Two-electron density-matrix bounds for the thioformaldehyde radical cation (H₂CS⁺), (11e, 10o)

The model geometry is planar C2v, with these bond lengths in Å: C–S 1.59; each C–H 1.11. Angle: H1–C–H2 118°. H is the Coulomb Hamiltonian of 11 electrons in the 10 natural orbitals of a ²B₂ CASSCF/cc-pVDZ solution, with 6 inner orbitals (4 a₁, 1 b₁, 1 b₂) kept full. This finite model is defined by its integrals in double precision, and its lower bounds say nothing about the continuum.

Orbitals (C2v labels; main atomic weights):
1 (a₁): on S; S 3s 87%
2 (a₁): σ(C–S, C–H); C 2s 49%, H 1s 33%
3 (b₂): σ(C–H); C 2p 60%, H 1s 33%
4 (a₁): σ(C–S); S 3p 46%, C 2p 43%
5 (b₁): π(C–S); S 3p 64%, C 2p 35%
6 (b₂): S 3p
7 (b₁): π*(C–S); C 2p 63%, S 3p 35%
8 (a₁): σ*(C–S); S 3p 39%, C 2p 23%, C 2s 21%
9 (b₂): σ*(C–H); H 1s 58%, C 2p 37%
10 (a₁): σ*(C–H); H 1s 55%, C 2s 22%

The determinant Φ with occupations |2222210000⟩ and unpaired spins up lies at −436.2191 hartree. E is H's lowest doublet eigenvalue, in millihartree (mEh) from there, and −E will be called the correlation energy. How closely does each positivity condition bound E, and what does it forbid?

Energy bounds are rounded outwards (lower ones down, upper ones up). The gaps and percentages that follow come from the printed numbers, and are rounded down where marked ≥.

⟨H⟩ is linear in the one- and two-electron density matrices (the moments), so its minimum under conditions that every state obeys is a lower bound, here certified in interval arithmetic. The minimizing moments are called the optimum. With annihilators a, occupations n = a†a and their total N, ⟨B†B⟩ ≥ 0 for any linear combination B of monomials aa (D), a†a† (Q) or a†a (G). For aaa (T1) or a†aa (T2), the three-electron terms cancel in ⟨B†B + BB†⟩ ≥ 0. With S_z = S = 1/2, the sum rules are ⟨X(N↑ − 6)⟩ = ⟨X(N↓ − 5)⟩ = ⟨XS₊⟩ = 0 for X = 1 or a†a. They fix 15 ↑↑, 30 ↑↓ and 10 ↓↓ electron pairs, and 6, 20 and 10 hole pairs. The 2,144 distinct moments fill blocks of these sizes.
operators | A₁ | A₂ | B₁ | B₂
D, Q, ΔS_z = 0 | 38 | 12 | 20 | 30
D, Q, ΔS_z = ±1 | 14 | 6 | 10 | 15
G, ΔS_z = 0 | 76 | 24 | 40 | 60
G, ΔS_z = ±1 | 38 | 12 | 20 | 30
T1, ΔS_z = ±1/2 | 135 | 90 | 96 | 129
T1, ΔS_z = ±3/2 | 30 | 30 | 26 | 34
T2, ΔS_z = ±1/2 | 455 | 270 | 308 | 417
T2, ΔS_z = ±3/2 | 135 | 90 | 96 | 129

H couples Φ by V = 126 mEh to a function with occupations |2222012000⟩ that lies Δ = 616 above it, so those two alone reach about Δ/2 − √(V² + Δ²/4) = −25. Full CI (7,028 ²B₂ functions) gives a state Ψ with the leading weights |2222210000⟩ 0.917, |2222012000⟩ 0.024, |2221111100⟩ 0.011, |2222111000⟩ 0.0078, |2112210011⟩ 0.0042, |2202210020⟩ 0.0034 and occupations 1.995, 1.980, 1.973, 1.971, 1.921, 1.004, 0.084, 0.030, 0.021, 0.021. Ψ proves E ≤ −112.623 and is numerically exact, so a lower bound's gap to that is its own slack. Among cheaper upper bounds, CISD (198 functions) gives −104.6, CISDT (1,027 functions) gives −107.0 and CISDTQ (2,994 functions) gives −112.36, with excitations counted by orbital occupations.

In the ladder, Pauli caps each spin orbital at one electron. An eigenvalue is the least value of a condition's mean square over B with coefficients of norm 1, and the last column has those below −10⁻⁵ of the next two conditions, at each optimum.
conditions | E ≥ | gap | gap over −E | seconds | eigenvalues
D | −9020 | 8907.377 | 7909% | 14 | Q −4.3, G −24
D+Pauli | −6322 | 6209.377 | 5513% | 17 | Q −1.0, G −7.5
DQ | −1073 | 960.377 | 853% | 11 | G −2.3, T1 −0.45
DG | −153.7 | 41.077 | 36% | 19 | Q −0.053, T1 −0.052
DQG | −138.3 | 25.677 | 23% | 18 | T1 −0.010, T2 −0.017
DQG+T1 | −123.10 | 10.477 | 9.3% | 20 | T2 −0.0050
DQG+T2 | −113.339 | 0.716 | 0.64% | 174 | T1 −0.00003
DQG+T1+T2 | −113.337 | 0.714 | 0.63% | 141 | –

D alone lets orbital 1 [on S] hold 5.24 electrons, and Pauli closes 30% of the D gap.

The D+Pauli optimum violates Q, for example on orbitals 1 [on S] and 6 [S 3p]. For B = a†₁↑a†₆↑, B†B = (1−n₁↑)(1−n₆↑) = 1 − n₁↑ − n₆↑ + n₁↑n₆↑ has the rounded mean 0.000 in Ψ, but −0.894 in that optimum. In all, Q closes 85% of the D+Pauli gap. Imposing this inequality alone gives E ≥ −6209, or 2.2% of the gain from Q. All of Q on these 2 orbitals gives E ≥ −5968, or 6.7% of that gain.

The DQ optimum violates G, for example on orbitals 5 [π(C–S)] and 7 [π*(C–S)]. Take B₁ = a†₇↑a₅↓ and B₂ = a†₅↑a₇↓.
rounded mean of | Ψ | DQ
B₁†B₁ = n₅↓(1−n₇↑) = n₅↓ − n₅↓n₇↑ | 0.945 | −0.073
B₂†B₂ = (1−n₅↑)n₇↓ = n₇↓ − n₅↑n₇↓ | 0.027 | −0.179
B₁†B₂ = a†₅↓a₇↑a†₅↑a₇↓ = −a†₅↑a†₅↓a₇↓a₇↑ | 0.154 | 0.506
The last column's −0.179 for B₂ is already impossible, and the cross term makes it worse. For B = B₁ − B₂, ⟨B†B⟩ = −0.073 − 0.179 − 2×0.506 = −1.264, against 0.664 in Ψ. In all, G closes 97% of the DQ gap. Imposing this 2×2 block alone gives E ≥ −1069, or 0.4% of the gain from G. All of G on these 2 orbitals gives E ≥ −1059, or 1.5% of that gain.

The DG optimum violates Q, for example on orbitals 1 [on S], 5 [π(C–S)] and 7 [π*(C–S)]. Take B₁ = a†₇↑a†₇↓, B₂ = a†₅↑a†₅↓ and B₃ = a†₁↑a†₁↓.
rounded mean of | Ψ | DG
B₁†B₁ = (1−n₇↑)(1−n₇↓) = 1 − n₇↑ − n₇↓ + n₇↑n₇↓ | 0.945 | 0.918
B₂†B₂ = (1−n₅↑)(1−n₅↓) = 1 − n₅↑ − n₅↓ + n₅↑n₅↓ | 0.026 | 0.030
B₃†B₃ = (1−n₁↑)(1−n₁↓) = 1 − n₁↑ − n₁↓ + n₁↑n₁↓ | 0.001 | 0.006
B₁†B₂ = a₇↓a₇↑a†₅↑a†₅↓ = a†₅↑a†₅↓a₇↓a₇↑ | −0.154 | −0.171
B₁†B₃ = a₇↓a₇↑a†₁↑a†₁↓ = a†₁↑a†₁↓a₇↓a₇↑ | −0.019 | −0.074
B₂†B₃ = a₅↓a₅↑a†₁↑a†₁↓ = a†₁↑a†₁↓a₅↓a₅↑ | 0.004 | −0.003
For B = B₁ + 3B₂ + 3B₃, the last column gives ⟨B†B⟩ = 0.918 + 9×0.030 + 9×0.006 − 6×0.171 − 6×0.074 − 18×0.003 = −0.282, against 0.222 in Ψ. In all, Q closes 37% of the DG gap. Imposing this 3×3 block alone gives E ≥ −152.7, or 6.5% of the gain from Q. All of Q on these 3 orbitals gives E ≥ −151.7, or 13% of that gain.

The DQG optimum violates T1, for example on orbitals 2 [σ(C–S, C–H)], 5 [π(C–S)] and 7 [π*(C–S)]. For B = a₇↓a₅↓a₂↓ (braces are anticommutators), {B†, B} = n₂↓n₅↓n₇↓ + (1−n₂↓)(1−n₅↓)(1−n₇↓) = 1 − n₂↓ − n₅↓ − n₇↓ + n₂↓n₅↓ + n₂↓n₇↓ + n₅↓n₇↓ has the mean 0.002 in Ψ, but −0.004 in that optimum. In all, T1 closes 59% of the DQG gap. Imposing this inequality alone gains next to nothing. All of T1 on these 3 orbitals gains next to nothing.

The DQG optimum violates T2, for example on orbitals 3 [σ(C–H)], 5 [π(C–S)], 6 [S 3p], 7 [π*(C–S)] and 9 [σ*(C–H)]. Take B₁ = a†₉↑a₇↓a₃↓ and B₂ = a†₉↑a₆↓a₅↓.
rounded mean of | Ψ | DQG
{B₁†, B₁} = n₃↓n₇↓(1−n₉↑) + (1−n₃↓)(1−n₇↓)n₉↑ = n₉↑ + n₃↓n₇↓ − n₃↓n₉↑ − n₇↓n₉↑ | 0.042 | 0.048
{B₂†, B₂} = n₅↓n₆↓(1−n₉↑) + (1−n₅↓)(1−n₆↓)n₉↑ | 0.005 | 0.000
{B₁†, B₂} = [(1−n₉↑) + n₉↑]a†₃↓a†₇↓a₆↓a₅↓ = a†₃↓a†₇↓a₆↓a₅↓ | 0.008 | 0.013
In the last column B₂ has a mean square of about zero, which by Cauchy–Schwarz leaves no room for such a cross term. For B = B₁ − 3B₂, ⟨B†B + BB†⟩ = 0.048 + 9×0.000 − 6×0.013 = −0.030, against 0.039 in Ψ. In all, T2 closes 97% of the DQG gap. Imposing this 2×2 block alone gains next to nothing. All of T2 on these 5 orbitals gives E ≥ −137.2, or 4.4% of the gain from T2.

The DQG+T1 optimum violates T2, for example on orbitals 1 [on S] and 6 [S 3p]. For B = a†₁↑a₆↓a₁↓, {B†, B} = (1−n₁↑)n₁↓n₆↓ + n₁↑(1−n₁↓)(1−n₆↓) = n₁↑ − n₁↑n₁↓ − n₁↑n₆↓ + n₁↓n₆↓ has the mean 0.00089 in Ψ, but −0.00016 in that optimum. In all, T2 closes 93% of the DQG+T1 gap. Imposing this inequality alone gains next to nothing. All of T2 on these 2 orbitals gains next to nothing.

The optima's moments, here and above, are uncertified. In this selection, n with no arrow counts both spins, and S is an orbital's spin.
rounded mean of | Ψ | DQG+T1+T2 | DQG+T1 | DQG | DQ
n₁ | 1.995 | 1.995 | 1.993 | 1.990 | 1.507
n₂ | 1.980 | 1.979 | 1.977 | 1.970 | 1.450
n₃ | 1.973 | 1.972 | 1.966 | 1.968 | 1.409
n₄ | 1.971 | 1.970 | 1.965 | 1.964 | 1.364
n₅ | 1.921 | 1.919 | 1.909 | 1.898 | 1.245
n₆ | 1.004 | 1.004 | 1.012 | 1.012 | 1.072
n₇ | 0.084 | 0.085 | 0.096 | 0.107 | 0.926
n₈ | 0.030 | 0.031 | 0.035 | 0.035 | 0.776
n₉ | 0.021 | 0.022 | 0.024 | 0.028 | 0.628
n₁₀ | 0.021 | 0.021 | 0.023 | 0.028 | 0.624
a†₇↑a†₇↓a₅↓a₅↑ | −0.154 | −0.154 | −0.155 | −0.158 | −0.506
a†₉↑a†₉↓a₃↓a₃↑ | −0.061 | −0.061 | −0.066 | −0.069 | −0.145
a†₈↑a†₈↓a₄↓a₄↑ | −0.060 | −0.061 | −0.064 | −0.074 | −0.119
S₄·S₈ | −0.010 | −0.009 | −0.010 | −0.011 | 0.079
S₅·S₇ | −0.009 | −0.009 | −0.009 | −0.009 | 0.623

So −113.337 ≤ E ≤ −112.623. CISD provably holds at least 104.6/138.3 ≥ 75.6% of the correlation energy by DQG, and 104.6/113.337 ≥ 92.2% by DQG+T1+T2.